Ising model on the stacked triangular lattice, with J₁, J₂, J₃, W and h

The infinite stacked triangular lattice consists of the integer points (x, y, z), with metric R² = x² + xy + y² + 2z². Each site has a spin σ = ±1, and H = Σ J σᵢσⱼ + Σ W σᵢσⱼσₖ − Σ h σᵢ, counting each pair once, with couplings labelled by symmetry class. W acts on every image of the triangle (0,0,0), (1,0,0), (1,1,0) (6 per site).

class | R² | example | pairs per site
1 | 1 | (0,0,0) to (1,0,0) | 3
2 | 2 | (0,0,0) to (0,0,1) | 1
3 | 3 | (0,0,0) to (1,0,1), Δz = ±1 | 6

Bound the ground-state energy per site, E₀, for (J₁, J₂, J₃, W, h) = (5, 4, −2, 1, 19), (10, 8, 3, −1, 9) and (8, 7, 2, −3, 1).

With spatial averages M = ⟨σ⟩, C = ⟨σᵢσⱼ⟩ and T = ⟨σᵢσⱼσₖ⟩, the energy per site is E = 3J₁C₁ + J₂C₂ + 6J₃C₃ + 6WT − hM. An inequality that holds in every state of a small cluster can be averaged over all the cluster's symmetry images. That makes it a linear constraint on these moments in any configuration, periodic or not. Below, a, b, c, … are the values on a cluster's sites, in order, and brackets give the classes of their pairs. Each step adds a constraint that the last optimum violates, and minimizes E again. The steps were picked from a wider search, with the final certificate known.

For (5, 4, −2, 1, 19), E = −19M + 15C₁ + 4C₂ − 12C₃ + 6T. Term by term, E ≥ −56 at the moments (M, C₁, C₂, C₃, T) = (1, −1, −1, 1, −1).
On the pair a (0,0,0), b (1,0,0) [in class 1], L₁ = ⟨(1−a)(1−b)⟩ = 1 − 2M + C₁ ≥ 0. It was −2 at the last optimum; now linear programming gives E ≥ −37 at (0, −1, −1, 1, −1).
On the triangle a (0,0,0), b (0,1,0), c (1,0,1) [ab in class 1; ac, bc in 3], ⟨(a+b−c)²⟩ = 3 + 2C₁ − 4C₃ ≥ 1, as the sum is odd, so L₂ = 1 + C₁ − 2C₃ ≥ 0. It was −2; now E ≥ −26 at (1, 1, −1, 1, −1).
On (0,0,0), (0,0,1) [in class 2], L₃ = ⟨(1−a)(1−b)⟩ = 1 − 2M + C₂ ≥ 0. It was −2; now E ≥ −25 at (0, −1, −1, 0, −1).
On (0,0,0), (1,0,0), (0,1,0) [all pairs in class 1], (a+b+c)² ≥ 1 gives L₄ = 1 + 3C₁ ≥ 0. It was −2; now E ≥ −68/3 at (1/3, −1/3, −1/3, 1/3, −1).
On the tetrahedron a (0,0,0), b (0,1,0), c (1,1,0), d (1,0,1), add these lines, whose means follow the arrows:
  2d − (a + c) − 2b → −2M
  ab + bc → 2C₁
  −2(ad + bd + cd) → −6C₃
  2abc → 2T
Over 2⁴ states the least sum is −4, so L₅ = 2 − M + C₁ − 3C₃ + T ≥ 0. It was −2/3; now E ≥ −20 at (1/3, −1/3, −1/3, 1/9, −1).
On the rhombus a (0,0,0), b (1,0,0), c (0,1,0), d (1,1,0), add:
  −(b + c) → −2M
  2bc + ab + ac + bd + cd → 6C₁
  abd + acd → 2T
Over 2⁴ states the least sum is −2, so L₆ = 1 − M + 3C₁ + T ≥ 0. It was −4/3; now E ≥ −118/7 at (3/7, −1/7, −1/7, 3/7, −1/7).
On a (0,0,0), b (1,0,0), c (0,1,0), d (1,1,0), e (1,0,1), f (0,1,1), add:
  −(b + c) → −2M
  2ef + ab + ac + bd + cd → 6C₁
  −2(ae + af + bf + ce + de + df) → −12C₃
  abd + acd → 2T
Over 2⁶ states the least sum is −6, so L₇ = 3 − M + 3C₁ − 6C₃ + T ≥ 0. It was −4/7; now E ≥ −33/2 at (1/2, 0, 0, 1/3, −1/2).
The certificate is E + 33/2 = (5/2)L₁ + 4L₃ + (11/4)L₅ + (21/8)L₆ + (5/8)L₇, in which no term is negative. From above, a search of periodic cells suggests σ = −1 only at (0,0,0), with periods (1,0,1), (1,0,−1), (0,2,0) (4-site cell). Per cell 6 of 12, 2 of 4 and 8 of 24 pairs are antiparallel, which matches the optimum, so E₀ = −33/2.
Relative to the ordering energy (a uniformly random configuration’s energy minus this one’s), 33/2, the gap went 239%, 124%, 58%, 52%, 37%, 21%, 2.2%, 0, and dropping one constraint reopens it to 15% (L₁), 26% (L₃), 6.7% (L₅), 21% (L₆) or 2.2% (L₇). For general couplings the multipliers are (h − 2J₂ − 6W)/2 on L₁, J₂ on L₃, (30W + h − 6J₁ − 2J₂)/4 on L₅, (6J₁ + 2J₂ + 8J₃ + 18W − h)/8 on L₆ and (6J₁ + 2J₂ − 8J₃ − 30W − h)/8 on L₇. Varying h alone, the proof holds for 14 ≤ h ≤ 24.

For (10, 8, 3, −1, 9), E = −9M + 30C₁ + 8C₂ + 18C₃ − 6T. With L₁ to L₇, E ≥ −42 at (0, −1/3, −1, −1, 1).
On the sites of L₂, (a+b+c)² ≥ 1 gives L₈ = 1 + C₁ + 2C₃ ≥ 0. It was −4/3; now E ≥ −30 at (0, −1/3, −1, −1/3, 1).
On (0,0,0), (1,0,0), (0,0,1) [ab in 1; ac in 2; bc in 3], (a+b+c)² ≥ 1 gives L₉ = 1 + C₁ + C₂ + C₃ ≥ 0. It was −2/3; now E ≥ −83/3 at (1/3, −1/3, −1/3, −1/3, 1).
On a (0,0,0), b (1,0,0), c (0,1,0), d (0,0,1), e (1,0,1) [ab, ac, bc, de in 1; ad, be in 2; ae, bd, cd, ce in 3], ⟨(a+b+c+d+e)²⟩ = 5 + 8C₁ + 4C₂ + 8C₃ ≥ 1, so L₁₀ = 1 + 2C₁ + C₂ + 2C₃ ≥ 0. It was −2/3; now E ≥ −67/3 at (1/3, −1/3, 1/3, −1/3, 1).
On a (0,0,0), b (1,0,0), c (0,1,0), d (1,1,0), e (0,0,1), f (1,0,1), g (0,1,1), k (1,1,1), add:
  −(b + c + f + g) − 2(a + d + e + k) → −12M
  6(bc + fg) + 3(ab + ac + bd + cd + ef + eg + fk + gk) → 36C₁
  4(bf + cg) + 2(ae + dk) → 12C₂
  4(bg + cf) + 2(af + ag + be + bk + ce + ck + df + dg) → 24C₃
  −3(abd + acd + efk + egk) → −12T
Over 2⁸ states the least sum is −16, so L₁₁ = 4 − 3M + 9C₁ + 3C₂ + 6C₃ − 3T ≥ 0. It was −4; now E ≥ −40/3 at (0, −1/3, 1/3, −1/3, 0).
The certificate is E + 40/3 = (1/3)L₄ + (3/2)L₆ + L₈ + (1/2)L₁₀ + (5/2)L₁₁. Take σ = −1 only where 2x − 2y + 3z ≡ 0, 1, 4 mod 6 (6-site cell). Per cell 12 of 18, 2 of 6 and 24 of 36 pairs are antiparallel, which matches the optimum, so E₀ = −40/3.
Relative to the ordering energy, 40/3, the gap went 215%, 125%, 108%, 68%, 0, and dropping one constraint reopens it to 3.8% (L₄), 7.5% (L₆), 5.0% (L₈), 2.5% (L₁₀) or 68% (L₁₁). The simpler choice of σ = −1 only where x − y ≡ 0 mod 3 (3-site cell) has moments (1/3, −1/3, 1, −1/3, 1/3), so the certificate's nonzero term is L₁₀ = 2/3, and it lies (1/2)·(2/3) = 1/3 above the lower bound.

For (8, 7, 2, −3, 1), E = −M + 24C₁ + 7C₂ + 12C₃ − 18T. With L₁ to L₁₁, E ≥ −28 at (−1, −1/3, −1, 1/3, 1).
On the sites of L₆, add:
  b + c → 2M
  2bc + ab + ac + bd + cd → 6C₁
  −(abd + acd) → −2T
Over 2⁴ states the least sum is −2, so L₁₂ = 1 + M + 3C₁ − T ≥ 0. It was −2; now E ≥ −45/2 at (−1/2, 1/6, −1, −1/6, 1).
On the sites of L₆, add:
  bc → C₁
  −(abd + acd) → −2T
Over 2⁴ states the least sum is −1, so L₁₃ = 1 + C₁ − 2T ≥ 0. It was −5/6; now E ≥ −145/9 at (−2/9, −1/9, −1, 1/9, 4/9).
On a (0,0,0), b (1,0,0), c (0,1,0), d (0,0,1), e (1,0,1), f (0,1,1) [ab, ac, bc, de, df, ef in 1; ad, be, cf in 2; ae, af, bd, bf, cd, ce in 3], ⟨(a+b+c+d+e+f+1)²⟩ = 7 + 12M + 12C₁ + 6C₂ + 12C₃ ≥ 1, so L₁₄ = 1 + 2M + 2C₁ + C₂ + 2C₃ ≥ 0. It was −4/9; now E ≥ −185/12 at (−1/12, −1/6, −1, 1/4, 5/12).
On a (0,0,0), b (1,0,0), c (2,0,0), d (0,1,0), e (1,1,0), f (0,2,0), g (0,0,1), k (1,0,1), l (2,0,1), m (0,1,1), o (1,1,1), p (0,2,1), add:
  2(bd + be + de + km + ko + mo) + ab + ad + bc + ce + df + ef + gk + gm + kl + lo + mp + op → 24C₁
  2(ag + bk + cl + dm + eo + fp) → 12C₂
  ak + am + bg + bl + bm + bo + ck + co + dg + dk + do + dp + ek + el + em + ep + fm + fo → 18C₃
  −(abe + ade + bcd + bdf + bef + cde + gko + gmo + klm + kmp + kop + lmo) → −12T
Over 2¹² states the least sum is −14, so L₁₅ = 7 + 12C₁ + 6C₂ + 9C₃ − 6T ≥ 0. It was −5/4; now E ≥ −175/12 at (−1/12, −1/6, −1/6, −1/6, 5/12).
The certificate is E + 175/12 = (41/48)L₁₁ + (11/16)L₁₂ + (43/8)L₁₃ + (7/16)L₁₄ + (2/3)L₁₅. Take σ = +1 only at (0,0,0), (2,0,0), (3,0,0), (0,1,0), (1,1,0), (3,1,0), (1,2,0), (0,3,0), (0,0,1), (2,0,1), (0,2,1), with periods (0,0,2), (2,2,0), (−2,4,0) (24-site cell). Per cell 42 of 72, 14 of 24 and 84 of 144 pairs are antiparallel, which matches the optimum, so E₀ = −175/12.
Relative to the ordering energy, 175/12, the gap went 92%, 54%, 10%, 5.7%, 0, and dropping one constraint reopens it to 9.7% (L₁₁), 2.1% (L₁₂), 35% (L₁₃), 0.92% (L₁₄) or 5.7% (L₁₅). As T = 5/12 + (1/48)L₁₁ + (3/16)L₁₂ − (5/8)L₁₃ − (1/16)L₁₄, any configuration within ε of E₀ has 5/12 − (1/7)ε ≤ T ≤ 5/12 + (3/11)ε.

The searches whose results were kept took 2 s.